Quantum bond vibrations in decapentaene, C₁₀H₁₂

In a Su–Schrieffer–Heeger model without Coulomb terms, 10 π electrons in all, each of spin ½, move on 10 carbon atoms, bonded along 1–2–3–4–5–6–7–8–9–10. The one-electron matrix h has −t on each of the 9 bonds, and each t is the coordinate of its own untruncated oscillator, with the potential (t − 1)²/κ and the quantum ω. In units of an unstrained bond's hopping, κ = 0.6 and ω = 0.1. Enclose the ground energy E, counted from the free oscillators' zero-point energy.

Bounds are rounded outwards (lower ones down, upper ones up), and both terms of a bond's energy are rounded so as to lower it. The tables' gaps come from the printed numbers.

At t = 1, det(x + h) = (x⁵ − x⁴ − 4x³ + 3x² + 3x − 1)(x⁵ + x⁴ − 4x³ − 3x² + 3x + 1). The occupied Hückel levels are −1.919, −1.683, −1.310, −0.831, −0.285, which before rounding give −12.053. A Lewis structure that doubles 1–2, 3–4, 5–6, 7–8, 9–10, at t = 1.6, gives E ≤ −5·2.6 = −13.

At any geometry the electrons' energy is at least −tr|X|, with X = h − μ, and tr|X| ≤ tr(A + XA⁻¹X)/2 for every matrix A > 0. That is quadratic in the t's, so H lies above a set of softened harmonic oscillators. For μ = 0 and a diagonal A, each atom adds −A/2. A bond gains −ct², with c the mean of 1/A on its two atoms, and its ground energy is −c/(1 − κc) + (ω/2)(√(1 − κc) − 1).
A = 1.9, as in McClelland's bound, gives E ≥ −10·0.95 − 9(0.7693 + 0.0087) = −16.502. Better, take A = 1.5 on the two atoms with one bond and 2 on the eight atoms with two bonds:
two bonds of type 1–2: c = 7/12, 1 − κc = 13/20, energy −0.8975 − 0.0097
seven bonds of type 2–2: c = 1/2, 1 − κc = 7/10, energy −0.7143 − 0.0082
So E ≥ −(2·1.5 + 8·2)/2 − 2·0.9072 − 7·0.7225 = −16.3719.

From above, relaxing the bonds to t = 1 + κp, with p the bond order, moves the levels to −2.65, −2.34, −1.85, −1.24, −0.55, at an elastic cost of 2.637. From the unrounded levels, that determinant gives E ≤ −14.633, and mixing in states with one phonon and one electron–hole pair gives E ≤ −14.656 (20 ms). The unrounded levels' HOMO–LUMO gap goes from 0.569 to 1.106. The tables give upper minus lower bound relative to the upper bound's gain over Hückel, here 2.603. The choice A = |X|, with μ at the Fermi level, makes the inequality exact at one geometry. At the relaxed one its diagonal is 1.40, 1.92, 1.74, 1.81, 1.77, 1.77, 1.81, 1.74, 1.92, 1.40. The first two rows are worked above, and each later bound is a separate certificate with a full matrix A.
A | E ≥ | gap
a number | −16.502 | 71%
by number of bonds | −16.3719 | 66%
|X| with every t ≈ 1.40 | −15.120 | 18%
|X| at the relaxed geometry | −14.758 | 3.9%
optimized (10 ms) | −14.756 | 3.8%

At the relaxed geometry the comparison potential touches the true one and is convex, so for classical nuclei that geometry is the global minimum (to 10⁻⁶ in energy). The optimized A leaves frequencies of 0.60, 0.63, 0.65, 0.67, 0.73, 0.80, 0.82, 0.84, 0.85 times ω. Against the determinant it loses 0.123, 1.3% of that in the potential's minimum and 98.7% in zero-point energy, while the phonon admixture gains 0.023. Uncertified:
bonds | Hückel p | relaxed t | mean t in the lower bound
1–2, 9–10 | 0.86 | 1.54 | 1.54
2–3, 8–9 | 0.50 | 1.25 | 1.25
3–4, 7–8 | 0.75 | 1.49 | 1.48
4–5, 6–7 | 0.54 | 1.27 | 1.28
5–6 | 0.73 | 1.48 | 1.47

one change | range of relaxed t | E ≥, relaxed A | E ≥, optimized A | E ≤ | gap
ω = 0.03 | as above | −14.671 | −14.671 | −14.640 | 1.2%
ω = 0.3 | as above | −15.006 | −14.992 | −14.696 | 11%
ω = 0.5 | as above | −15.253 | −15.217 | −14.730 | 18%
ω = 1 | as above | −15.873 | −15.744 | −14.800 | 34%
κ = 0.1 | 1.05 to 1.09 | −12.503 | −12.503 | −12.481 | 5.1%
κ = 0.2 | 1.09 to 1.18 | −12.953 | −12.952 | −12.911 | 4.8%
κ = 0.3 | 1.14 to 1.27 | −13.403 | −13.402 | −13.343 | 4.6%
κ = 1.2 | 1.41 to 2.13 | −17.511 | −17.510 | −17.356 | 2.9%
κ = 1.5 | 1.46 to 2.43 | −18.911 | −18.910 | −18.739 | 2.6%